Quantum Max Cut on a graph with 7 vertices and 11 edges

On 7 qubits, hᵢⱼ = (1 − SWAPᵢⱼ)/2 projects on a singlet. Bound the top eigenvalue λ of Σ hᵢⱼ over the 11 edges 1–2, 1–6, 2–3, 2–4, 2–6, 3–4, 3–7, 4–5, 5–6, 5–7, 6–7.

Bounds are rounded outwards (lower ones down, upper ones up). Percentages come from the printed bounds, and the share of λ that the matching achieves is rounded down.

Any state's score bounds λ from below. A maximum cut, {1,4,6,7} | {2,3,5}, misses 1–6, 2–3, 6–7, and scores 8/2 as a product state. Singlets on the matching 1–6, 3–7, 4–5 leave 1/4 on the other edges, and score 3 + 8/4 = 5.

From above, a star of d edges has Σh ≤ (d+1)/2, so the positive parts of 2⟨h⟩ − 1 form a fractional matching. Its dual, yᵢ + yⱼ ≥ 1 with y = 1/2 on every vertex, gives λ ≤ (11 + 3.5)/2 = 7.25.

Squares of Hermitian operators are nonnegative, and expand by h² = h and {hᵢⱼ, hᵢₖ} = (hᵢⱼ + hᵢₖ − hⱼₖ)/2. Images are under the 4 symmetries generated by (3 4)(5 7) and (2 6)(3 5)(4 7).
  (4 − 2h₂₃ − h₃₄ − 3h₃₇)² = 16 − 8h₂₃ − 4.5h₃₄ − 10.5h₃₇ − h₂₄ − 3h₂₇ − 1.5h₄₇, weight 2, 4 images
  (3 − 2(h₁₂ + h₁₆ + h₂₆))² = 9 − 6(h₁₂ + h₁₆ + h₂₆), weight 7
  (3 − 2(h₂₃ + h₂₄ + h₃₄))² = 9 − 6(h₂₃ + h₂₄ + h₃₄), weight 4, 2 images
The weighted sum is ≥ 0, with constant 4×2×16 + 7×9 + 2×4×9 = 263. Dropping non-edges, each coefficient of −h should reach 42:
  1–2, 1–6: 7×6 = 42
  2–3, 2–4, 5–6, 6–7: 2×8 + 2×1 + 4×6 = 42
  2–6: 7×6 = 42
  3–4, 5–7: 2×2×4.5 + 4×6 = 42
  3–7, 4–5: 2×2×10.5 = 42
So λ ≤ 263/42 < 6.2620.

Diagonalization certifies 5.83742 ≤ λ ≤ 5.83743. Measured from the lower end, the stars are 24% off and these squares 7.3%. At level k of a hierarchy, a semidefinite program finds the best sum of squares of degree-k polynomials in Paulis or swaps:
  Pauli level 1 (8 moments): λ ≤ 7.5501, 29% off
  swap level 1 (41 moments): λ ≤ 5.9908, 2.6% off
  Pauli level 2 (41 moments): λ ≤ 5.9112, 1.3% off
  swap level 2 (73 moments, 0.3 s): λ ≤ 5.83743, <0.001% off

Uncertified ⟨h⟩ at swap level 1 (in brackets, the top eigenstate), for one edge of each symmetry class: 0.46 (0.29) on 1–2, 0.51 (0.48) on 2–3, 0.57 (0.81) on 2–6, 0.39 (0.42) on 3–4, 0.83 (0.84) on 3–7. The relaxation puts 7.706 on the 21 pairs within {1…7}, where a total spin ≥ 1/2 allows (7 − 1)(7 + 3)/8 = 7.5. That constraint alone gives 5.9135, closing 50% of the gap.

Total spin 7/2 scores 0. For each lower total spin S, the top eigenvalue, and its bound from swap level 1 with ⟨hS²⟩ = S(S+1)⟨h⟩ imposed:
  S = 5/2, irrep [6,1], dimension 7 − 1 = 6: x/2 ≈ 2.866, where x² − 8x + 13 = 0; bound 2.867
  S = 3/2, irrep [5,2], dimension 21 − 7 = 14: x/2 ≈ 4.768, where x³ − 20x² + 126x − 250 = 0; bound 4.853
  S = 1/2, irrep [4,3], dimension 35 − 21 = 14: x/2 ≈ 5.837, where x³ − 25x² + 193x − 437 = 0; bound 5.905
Only S = 1/2 has a bound reaching λ.

By the printed squares alone, the matching achieves 5/6.2620 ≥ 79.8% of λ.